The best order of 6 unequal ions in a linear harmonic trap

6 classical particles move on the x axis: 1 of kind A (charge q = 1, trap energy 0.5x²), 2 of kind B (charge q = 3, trap energy 0.5x²), 2 of kind C (charge q = 4, trap energy 0.5x²) and 1 of kind D (charge q = 9, trap energy 0.5x²). A pair at distance r adds qq′/r. Find the order in the ground state, and enclose its energy E₀.

Bounds, including the cost of other orders, are rounded outwards (lower ones down, upper ones up), and the closest rival's energy down and its slack up. Percentages come from the printed bounds.

Clusters first. Write each trap energy as kx²/2. The k total 6, so Lagrange's identity bounds the trap energy below by Σ_pairs kk′r²/12, and each pair can be minimized alone.
pair | number | energy | best r | minimum
AB | 2 | (1/12)r² + 3/r | 2.621 | 1.7171
AC | 2 | (1/12)r² + 4/r | 2.884 | 2.0801
AD | 1 | (1/12)r² + 9/r | 3.78 | 3.5717
BB | 1 | (1/12)r² + 9/r | 3.78 | 3.5717
BC | 4 | (1/12)r² + 12/r | 4.16 | 4.3267
BD | 2 | (1/12)r² + 27/r | 5.451 | 7.4293
CC | 1 | (1/12)r² + 16/r | 4.579 | 5.2415
CD | 2 | (1/12)r² + 36/r | 6 | 9.0000
So E₀ ≥ 70.14. The sum of a triple's three such pair energies has the minimum (certified as below) BAB 7.193 (×1), BAC 8.282 (×4), BAD 12.796 (×2), CAC 9.524 (×1), CAD 14.689 (×2), BBC 13.470 (×2), BBD 19.687 (×1), CBC 15.119 (×2), CBD 21.903 (×4), CCD 25.081 (×1). Each pair lies in 4 triples, and dividing the total by 4 gives E₀ ≥ 73.59. The 15 clusters of 4, divided by 6, give 77.90. The 6 clusters of 5, divided by 4, give 81.17.

In a fixed order each pair energy is convex in x′ − x, so it lies above its tangent at trial positions, a constant force qq′/r². The particles then decouple. With G the net force on one from the others, minimizing kx²/2 − Gx gives E ≥ E_trial − Σ (kx − G)²/(2k) for that whole order. Take CCBABD at −4.62, −2.34, −0.52, 0.6, 1.85, 5.04. For each later particle, a row gives the distance, the pair energy and the force on that particle.
C₁ | 2.28, 7.01754, 3.0779 | 4.1, 2.92683, 0.7139 | 5.22, 0.76628, 0.1468 | 6.47, 1.85471, 0.2867 | 9.66, 3.72671, 0.3858
C₂ | 1.82, 6.59341, 3.6228 | 2.94, 1.36054, 0.4628 | 4.19, 2.86396, 0.6835 | 7.38, 4.87805, 0.661
B₃ | 1.12, 2.67857, 2.3916 | 2.37, 3.79747, 1.6023 | 5.56, 4.85612, 0.8734
A₄ | 1.25, 2.4, 1.92 | 4.44, 2.02703, 0.4565
B₅ | 3.19, 8.46395, 2.6533
particle | G | kx | slack
C₁ | −4.6111 | −4.62 | 4.0×10⁻⁵
C₂ | −2.3522 | −2.34 | 7.4×10⁻⁵
B₃ | −0.5306 | −0.52 | 5.6×10⁻⁵
A₄ | 0.6247 | 0.6 | 0.00031
B₅ | 1.8392 | 1.85 | 5.8×10⁻⁵
D₆ | 5.03 | 5.04 | 5.0×10⁻⁵
The rows' pair energies sum to 16.29207 + 15.69596 + 11.33216 + 4.42703 + 8.46395, and the trap adds 28.13725. The minimum for CCBABD is therefore in [84.34783, 84.34843].

trial for CCBABD | lower | upper | gap/E₀
equal spacing 1.9 from −4.75, matched to the equilibrium | 33 | 91 | 69%
equilibrium rounded to 0.1 | 84.25 | 84.37 | 0.14%
equilibrium rounded to 0.01 | 84.34783 | 84.34843 | 0.00071%
equilibrium rounded to 0.001 | 84.348317 | 84.348354 | 4.4×10⁻⁵%
Measured from the final upper bound, the cluster bounds leave 17%, 13%, 7.6% and 3.8%.

The closest rival, CCABBD, taken at −4.5, −2.2, −0.78, 0.33, 1.98, 5.16, has the unbalanced forces 0.0004, 0.015, −0.031, 0.031, 0.022, −0.027, so it can't go below its energy less its slack, 84.4335 − 0.0017 = 84.4318. Certifying all 90 orders (up to reflection) at their equilibria, in interval arithmetic, took 0.1 s. The table has the lowest 14 and the highest two.
rank | order | spacings | E, at least
1 | CCBABD | 2.28, 1.82, 1.12, 1.25, 3.19 | 84.348350
2 | CCABBD | 2.30, 1.42, 1.11, 1.65, 3.17 | 84.4333
3 | CBBACD | 2.13, 1.63, 1.14, 1.40, 3.37 | 84.584
4 | CBABCD | 2.15, 1.24, 1.09, 1.82, 3.35 | 84.905
5 | CBCABD | 2.12, 1.78, 1.27, 1.26, 3.19 | 84.938
6 | CBACBD | 2.15, 1.26, 1.23, 1.81, 3.17 | 85.231
7 | CCBBAD | 2.26, 1.81, 1.56, 1.11, 2.82 | 85.65
8 | BCBACD | 1.97, 1.81, 1.14, 1.40, 3.37 | 86.23
9 | CBBCAD | 2.11, 1.61, 1.72, 1.23, 2.85 | 86.27
10 | CBCBAD | 2.11, 1.77, 1.72, 1.10, 2.83 | 86.31
11 | BCABCD | 1.99, 1.41, 1.10, 1.82, 3.34 | 86.49
12 | CABBCD | 1.81, 1.05, 1.53, 1.82, 3.33 | 86.59
13 | BCCABD | 1.96, 1.97, 1.26, 1.26, 3.19 | 86.63
14 | CACBBD | 1.82, 1.16, 1.72, 1.65, 3.16 | 86.70
89 | ACCDBB | 1.06, 1.87, 2.50, 2.26, 1.77 | 105.10
90 | ABCDCB | 0.96, 1.63, 2.47, 2.52, 1.88 | 105.70
The first equilibrium's energy is at most 84.348351. So 84.348350 ≤ E₀ ≤ 84.348351, and the ground state is CCBABD. Any inequivalent order costs at least 0.084 more, about 0.10% of E₀.